Hydrogen in a spherical cavity with a screening cloud: hypervirial bounds

In atomic units, H = −½∇² − 1/r + 0.75 − 0.0625r² acts in the 3D continuum region r < 2, with ψ = 0 at r = 2. The terms after the first two are the potential of a uniform cloud of charge −1 that fills the ball. Use moments of the density to locate E, the lowest level with ℓ = 0, and its force on the wall at r = R = 2, meaning −∂E/∂R at fixed potential. Levels are counted within that sector.

Bounds, including intermediate ones, are rounded outwards (lower ones down, upper ones up). Gaps come from the printed numbers.

With r = 2x and e = 8E, u = r × (radial function) obeys −u″ + Qu = eu, where Q = −4/x + 6 − 2x². Let ∫u² dx = 1 and w = u′(1)². For g(0) = 0, the commutator with g∂ + ∂g gives ⟨Dg⟩ = g(1)w, where Dg = ½g‴ + 2(e − Q)g′ − Q′g. So
  g = x: w = 2e + 4⟨1/x⟩ − 12 + 8⟨x²⟩
  g = x²: w = 4e⟨x⟩ + 12 − 24⟨x⟩ + 12⟨x³⟩
  g = x³: w = 6e⟨x²⟩ + 3 + 20⟨x⟩ − 36⟨x²⟩ + 16⟨x⁴⟩
  g = x⁴: w = 8e⟨x³⟩ + 12⟨x⟩ + 28⟨x²⟩ − 48⟨x³⟩ + 20⟨x⁵⟩
  g = x⁵: w = 10e⟨x⁴⟩ + 30⟨x²⟩ + 36⟨x³⟩ − 60⟨x⁴⟩ + 24⟨x⁶⟩
  g = x⁶: w = 12e⟨x⁵⟩ + 60⟨x³⟩ + 44⟨x⁴⟩ − 72⟨x⁵⟩ + 28⟨x⁷⟩
  g = x⁷: w = 14e⟨x⁶⟩ + 105⟨x⁴⟩ + 52⟨x⁵⟩ − 84⟨x⁶⟩ + 32⟨x⁸⟩
If Dg > 0 inside and g(1) ≤ 0, the two sides have opposite signs, so no level has that e. Dg is linear in e, so checking two energies excludes all between. The windows below are placed knowing the levels, from local-energy bounds.

The terms 0.75 − 0.0625r² are at least 0.5. Removing the wall at r = 2 lowers every level, to the Coulomb level n = 1, so E ≥ −1²/(2·1²) + 0.5 = 0. The search therefore starts at e = 0.

g = 2x − 21x² + 50x³ − 54x⁴ + 29x⁵ − 6x⁶ has g(1) = 0 and
  x·Dg = e(4x − 84x² + 300x³ − 432x⁴ + 290x⁵ − 72x⁶) + 8 − 126x + 856x² − 2426x³ + 3024x⁴ − 1204x⁵ − 648x⁶ + 696x⁷ − 168x⁸.
At e = 0 that is 8 − 126x + 856x² − 2426x³ + 3024x⁴ − 1204x⁵ − 648x⁶ + 696x⁷ − 168x⁸, which stays above 1.2 on 0 < x < 1, coming closest near x = 0.59.
At e = 2.5 that is 8 − 116x + 646x² − 1676x³ + 1944x⁴ − 479x⁵ − 828x⁶ + 696x⁷ − 168x⁸, which stays above 0.12 on 0 < x < 1, coming closest near x = 0.22.
This excludes 0 ≤ e ≤ 2.5.

g = 3x − 36x² + 89x³ − 98x⁴ + 55x⁵ − 14x⁶ + x⁷ has g(1) = 0 and
  x·Dg = e(6x − 144x² + 534x³ − 784x⁴ + 550x⁵ − 168x⁶ + 14x⁷) + 12 − 201x + 1468x² − 4274x³ + 5412x⁴ − 2387x⁵ − 900x⁶ + 1236x⁷ − 392x⁸ + 32x⁹.
At e = 2.5 that is 12 − 186x + 1108x² − 2939x³ + 3452x⁴ − 1012x⁵ − 1320x⁶ + 1271x⁷ − 392x⁸ + 32x⁹, which stays above 0.5 on 0 < x < 1, coming closest near x = 0.54.
At e = 3 that is 12 − 183x + 1036x² − 2672x³ + 3060x⁴ − 737x⁵ − 1404x⁶ + 1278x⁷ − 392x⁸ + 32x⁹, which stays above 0.048 on 0 < x < 1, coming closest near x = 0.20.
This excludes 2.5 ≤ e ≤ 3.

g = −3x² + 15x³ − 26x⁴ + 19x⁵ − 5x⁶ has g(1) = 0 and
  x·Dg = e(−12x² + 90x³ − 208x⁴ + 190x⁵ − 60x⁶) + 9x + 60x² − 698x³ + 1596x⁴ − 1120x⁵ − 160x⁶ + 456x⁷ − 140x⁸.
At e = 11 that is 9x − 72x² + 292x³ − 692x⁴ + 970x⁵ − 820x⁶ + 456x⁷ − 140x⁸, which stays above 0.53x on 0 < x < 1, coming closest near x = 0.50.
At e = 17 that is 9x − 144x² + 832x³ − 1940x⁴ + 2110x⁵ − 1180x⁶ + 456x⁷ − 140x⁸, which stays above 0.55x on 0 < x < 1, coming closest near x = 0.15.
This excludes 11 ≤ e ≤ 17.

Local-energy bounds show that the lowest level is the only one between e = 3 and 11, with the next Δ ≈ 27.4 higher. For each degree of g, linear programs extend chains of excluded windows inwards from those two values until the steps become small, each aimed part of the way to the known level and checked exactly. On what is left, any g with g(1) = 1 puts w between the extremes of Dg.
degree | new windows | e ≥ | e ≤ | gap/Δ | w ≥ | w ≤ | seconds
4 | 0 | 3.0 | 11.0 | 0.29 | 8 | 25 | 0.06
6 | 8 | 3.3 | 7.2 | 0.14 | 9.0 | 16.0 | 0.2
8 | 20 | 4.13 | 5.11 | 0.036 | 10.3 | 12.0 | 0.5
10 | 16 | 4.27 | 4.89 | 0.023 | 10.5 | 11.6 | 0.5
12 | 11 | 4.35 | 4.78 | 0.016 | 10.68 | 11.41 | 0.5
14 | 4 | 4.44 | 4.77 | 0.012 | 10.83 | 11.40 | 0.4
16 | 4 | 4.48 | 4.76 | 0.010 | 10.90 | 11.38 | 0.5
The best of these give 0.560 ≤ E ≤ 0.595, and the force w/(2R³) = w/16 lies between 0.681 and 0.712.

The eigenfunction has e ≈ 4.56, ⟨1/x⟩ ≈ 3.033, ⟨x⟩ ≈ 0.4342 and ⟨x²⟩ ≈ 0.2230 (uncertified), so the first relation reads w ≈ 9.12 + 12.13 − 12.00 + 1.78 ≈ 11.0.